Tangent bounds for a 2D quantum dot with 11 electrons (6 up, 5 down) at coupling 1/2

In the 2D continuum and in oscillator units, 11 electrons (6 up, 5 down) have H = Σ (pᵢ² + rᵢ²)/2 + Σ 1/(2rᵢⱼ), with 55 pairs. Bound the lowest energy E.

Final and intermediate bounds are rounded outwards (lower ones down, upper ones up), with their coefficients rounded in the safe direction. Gaps come from the printed bounds.

1. No repulsion. The shells hold 1, 2, 3 up and 1, 2, 2 down, with 14 quanta in all, so E ≥ 14 + 11 = 25.

2. One tangent. 1/r is convex in r², so 1/r ≥ 3/(2d) − r²/(2d³) for any d > 0, which leaves a solvable oscillator. The sum of rᵢⱼ² is the particle number times the sum of squared distances from the centre of mass, so only the relative modes soften, to a frequency Ω. Here Ω² = 1 − 5.5/d³ and the constant is 41.25/d. Filling shells, the relative modes give at least 24Ω. At and near the optimized d:
d = 2.2: Ω = √(1 − 5.5/2.2³) ≥ 0.6953 and E ≥ 1 + 24·0.6953 + 41.25/2.2 ≥ 36.437
d = 2.46: Ω = √(1 − 5.5/2.46³) ≥ 0.7940 and E ≥ 1 + 24·0.7940 + 41.25/2.46 ≥ 36.824
d = 3.1: Ω = √(1 − 5.5/3.1³) ≥ 0.9029 and E ≥ 1 + 24·0.9029 + 41.25/3.1 ≥ 35.976

3. A determinant. Fill the unit oscillator's orbitals, labelled by right and left circular quanta: (0,0) (1,0) (0,1) (2,0) (1,1) (0,2) for spin up; (0,0) (1,0) (0,1) (2,0) (0,2) for spin down. The pair distribution follows from the form factors ⟨a|e^(ik·r)|b⟩, quoted without e^(−x/2), where x = k²/2. Each mode contributes the Laguerre polynomial Lₙ(y) on the diagonal, and the squared modulus (m!/n!)y^(n−m)[Lₘ^(n−m)(y)]² between m < n quanta, with y = x/2.
The diagonal form factors sum to 11 − 7x + 3x²/4, whose square is 121 − 154x + 131x²/2 − 21x³/2 + 9x⁴/16.
Exchange removes the sum of all squared moduli, 6 + 4x² − x³ + x⁴/4 (spin up) and 5 + 2x² + x⁴/16 (spin down).
Halving the rest, Σ⟨e^(ik·rᵢⱼ)⟩ = (55 − 77x + 119x²/4 − 19x³/4 + x⁴/8)e^(−x). By Fourier transformation, xʲe^(−x) adds to ⟨rˢ⟩ the Gaussian's value times (−s/2)(1 − s/2)…(j − 1 − s/2).
In Σ⟨1/rᵢⱼ⟩ the powers of x count as 1, 1/2, 3/4, 15/8, … times √(π/2), which gives (55 − 77/2 + 357/16 − 285/32 + 105/128)·√(π/2) ≤ 38.511.
No particle can lose a quantum, so the centre of mass is in its ground state, and the relative motion has the oscillator energy 14 + 10 = 24, half of it kinetic.

4. The upper bound. Stretching only the relative coordinates by t gives ⟨H⟩ ≤ 1 + 12/t² + 12t² + 19.256/t. At t = 1.18, E ≤ 42.646.

Result: 36.824 ≤ E ≤ 42.646. The gap is 33.0% of the trial energy's rise above step 1, 17.646. The trial state's pairs have an rms distance of 1.18·√(11·24/55) ≈ 2.59 and a mean 1/r of 0.593, where step 2's tangent at d = 2.46 credits them with 0.384.

The single tangent and the same determinant at other couplings, with gaps relative to the upper bound's rise above 25:
Coupling 0.1: 27.4784 ≤ 1 + 24·√(1 − 1.1/2.25³) + 8.25/2.25 ≤ E ≤ 1 + 12(1.04² + 1/1.04²) + 3.8511/1.04 ≤ 28.7769, a gap of 34.4%
Coupling 0.3: 32.257 ≤ 1 + 24·√(1 − 3.3/2.36³) + 24.75/2.36 ≤ E ≤ 1 + 12(1.11² + 1/1.11²) + 11.5533/1.11 ≤ 35.934, a gap of 33.6%
Coupling 0.75: 42.280 ≤ 1 + 24·√(1 − 8.25/2.6³) + 61.875/2.6 ≤ E ≤ 1 + 12(1.26² + 1/1.26²) + 28.88325/1.26 ≤ 50.533, a gap of 32.3%
Coupling 1.25: 52.500 ≤ 1 + 24·√(1 − 13.75/2.8³) + 103.125/2.8 ≤ E ≤ 1 + 12(1.4² + 1/1.4²) + 48.13875/1.4 ≤ 65.028, a gap of 31.3%
Coupling 2.5: 75.16 ≤ 1 + 24·√(1 − 27.5/3.26³) + 206.25/3.26 ≤ E ≤ 1 + 12(1.66² + 1/1.66²) + 96.2775/1.66 ≤ 96.43, a gap of 29.8%

Second case. 11 electrons (6 up, 5 down) have H = Σ (pᵢ² + rᵢ²)/2 + Σ 4/rᵢⱼ, with 55 pairs.

1. No repulsion. As in the last case.

2. One tangent. Here Ω² = 1 − 44/d³ and the constant is 330/d. Filling shells, the relative modes give at least 24Ω. At and near the optimized d:
d = 3.7: Ω = √(1 − 44/3.7³) ≥ 0.3624 and E ≥ 1 + 24·0.3624 + 330/3.7 ≥ 98.88
d = 4.6: Ω = √(1 − 44/4.6³) ≥ 0.7402 and E ≥ 1 + 24·0.7402 + 330/4.6 ≥ 90.50

3. A determinant. As in the last case.

4. The upper bound. Stretching only the relative coordinates by t gives ⟨H⟩ ≤ 1 + 12/t² + 12t² + 154.05/t. At t = 1.9, E ≤ 128.73.

Result: 98.88 ≤ E ≤ 128.73. The gap is 28.8% of the trial energy's rise above step 1, 103.73. The trial state's pairs have an rms distance of 1.9·√(11·24/55) ≈ 4.16 and a mean 1/r of 0.369, where step 2's tangent at d = 3.7 credits them with 0.235.

The single tangent and the same determinant at other couplings, with gaps relative to the upper bound's rise above 25:
Coupling 0.8: 43.343 ≤ 1 + 24·√(1 − 8.8/2.6³) + 66/2.6 ≤ E ≤ 1 + 12(1.27² + 1/1.27²) + 30.8088/1.27 ≤ 52.054, a gap of 32.2%
Coupling 2.4: 73.45 ≤ 1 + 24·√(1 − 26.4/3.2³) + 198/3.2 ≤ E ≤ 1 + 12(1.65² + 1/1.65²) + 92.4264/1.65 ≤ 94.10, a gap of 29.9%
Coupling 6: 126.91 ≤ 1 + 24·√(1 − 66/4.15³) + 495/4.15 ≤ E ≤ 1 + 12(2.16² + 1/2.16²) + 231.066/2.16 ≤ 166.54, a gap of 28.0%
Coupling 10: 175.65 ≤ 1 + 24·√(1 − 110/4.86³) + 825/4.86 ≤ E ≤ 1 + 12(2.5² + 1/2.5²) + 385.11/2.5 ≤ 231.97, a gap of 27.2%
Coupling 20: 275.8 ≤ 1 + 24·√(1 − 220/6.07³) + 1650/6.07 ≤ E ≤ 1 + 12(3.2² + 1/3.2²) + 770.22/3.2 ≤ 365.8, a gap of 26.4%